Rydberg blockade on a 20-site patch of the maple-leaf lattice, at detuning Δ = 1

20 atoms sit on a triangular grid of spacing 1 (dots are empty):
 .   .   .   1   .   .
   2   .   3   .   .
 .   4   5   6   .   7
   8   .   9  10  11
12  13  14  15  16   .
   .  17  18   .   .
 .   .   .  19  20   .
A radius of 1.9 blockades 58 pairs. No such pair may be doubly excited. In units of half the Rabi frequency, H = −Σ σˣᵢ − Δk on the allowed configurations, where k counts excited atoms and Δ = 1. Bound the lowest energy E₀.

Bounds, including those on Hψ/ψ, ⟨k⟩ and the cliques' levels, are rounded outwards (lower ones down, upper ones up). Widths come from the printed bounds.

Keeping the blockade only inside the cliques {1,3,6}, {2,4,5,8}, {7}, {9,13,14,18}, {10,11,15,16}, {12,17}, {19,20} enlarges the space, which can only lower the energy. Each clique is then a superatom whose drive grows as √size, with lowest level −(1 + √(1 + 4×4))/2 > −2.562, −(1 + √(1 + 4×3))/2 > −2.303, −(1 + √(1 + 4×2))/2 = −2 and −(1 + √(1 + 4×1))/2 > −1.619, so E₀ ≥ −3×2.562 − 2.303 − 2×2 − 1.619 = −15.608.

Off-diagonal elements are ≤ 0, so E₀ ≥ min Hψ/ψ for any ψ > 0 (Barta). The N(k) configurations with k excitations leave at most F(k) atoms free to be excited. Take ψ = 0.79ᵏ. Then Hψ/ψ (last column) is lowest for an excited set that leaves the most free:
k | N | such a set | its free atoms | F | −k/0.79 − k − 0.79F ≥
0 | 1 | {} | {1…20} | 20 | −15.8
1 | 20 | {1} | {2,4,5,7…20} | 17 | −15.7
2 | 132 | {1,7} | {2,4,5,8,9,12…20} | 14 | −15.6
3 | 372 | {1,2,7} | {9,12…20} | 10 | −14.7
4 | 477 | {1,2,7,12} | {9,14,15,16,18,19,20} | 7 | −14.6
5 | 270 | {7,12,14,16,19} | {1,2,3,4,6} | 5 | −15.28
6 | 61 | {2,7,12,14,16,19} | {1,3,6} | 3 | −15.97
7 | 5 | {1,2,7,12,14,16,19} | {} | 0 | −15.87
So this ψ gives E₀ ≥ −15.97. From above, ψ = 0.85ᵏ weights the rows by N×0.7225ᵏ ≈ 1, 14.5, 68.9, 140, 130, 53.2, 8.68, 0.514. The unrounded weights give ⟨k⟩ ≥ 3.392, so E₀ ≤ −(1 + 2/0.85)⟨k⟩ ≤ −11.37.

Now let ψ be any function of k. Barta gives E₀ ≥ −15.16 if every ratio r(k) = ψ(k+1)/ψ(k) has F(k)r(k) ≤ 15.16 − k − k/r(k−1). Rounding each down:
  r(0) = 15.16/20 → 0.758
  r(1) = (15.16 − 1 − 1/0.758)/17 → 0.755
  r(2) = (15.16 − 2 − 2/0.755)/14 → 0.75
  r(3) = (15.16 − 3 − 3/0.75)/10 → 0.816
  r(4) = (15.16 − 4 − 4/0.816)/7 → 0.894
  r(5) = (15.16 − 5 − 5/0.894)/5 → 0.913
  r(6) = (15.16 − 6 − 6/0.913)/3 → 0.862
and finally 15.16 − 7 − 7/0.862 ≈ 0.039 ≥ 0. This is a tridiagonal eigenproblem with squared off-diagonals (k+1)F(k) = 20, 34, 42, 40, 35, 30, 21. Rayleigh's upper bound replaces F(k) by its mean (k+1)N(k+1)/N(k), giving 20, 2²×132/20 ≈ 26.4, 3²×372/132 ≈ 25.4, 4²×477/372 ≈ 20.5, 5²×270/477 ≈ 14.2, 6²×61/270 ≈ 8.13, 7²×5/61 ≈ 4.02.

Barta's and Rayleigh's bounds, each optimized separately, with parameters counted after symmetry and widths relative to the 5.4728 that driving provably gains below −7:
  ψ(k), from the two tridiagonal eigenvalues (7 parameters): [−15.1559, −11.4889], 67%
  a factor per excited atom (20 parameters, 0.1 s): [−14.6334, −12.4281], 40%
  × a function of k (26 parameters, 0.1 s): [−13.6244, −12.4357], 22%
  × a factor per free atom (43 parameters, 0.7 s): [−12.7927, −12.4664], 6.0%
  × pair factors at distance 2 in the blockade graph (123 parameters, 6 s): [−12.6025, −12.4706], 2.4%
  eigenvector (all 1338 configurations): [−12.4729, −12.4728]

Eigenvectors also give E₀ ≥ −11.4224 at Δ = 0.75 and −13.6523 at 1.25. By concavity in Δ, the ground state's ⟨k⟩ lies between 4(12.4728 − 11.4224) = 4.2016 and 4(13.6523 − 12.4728) = 4.718.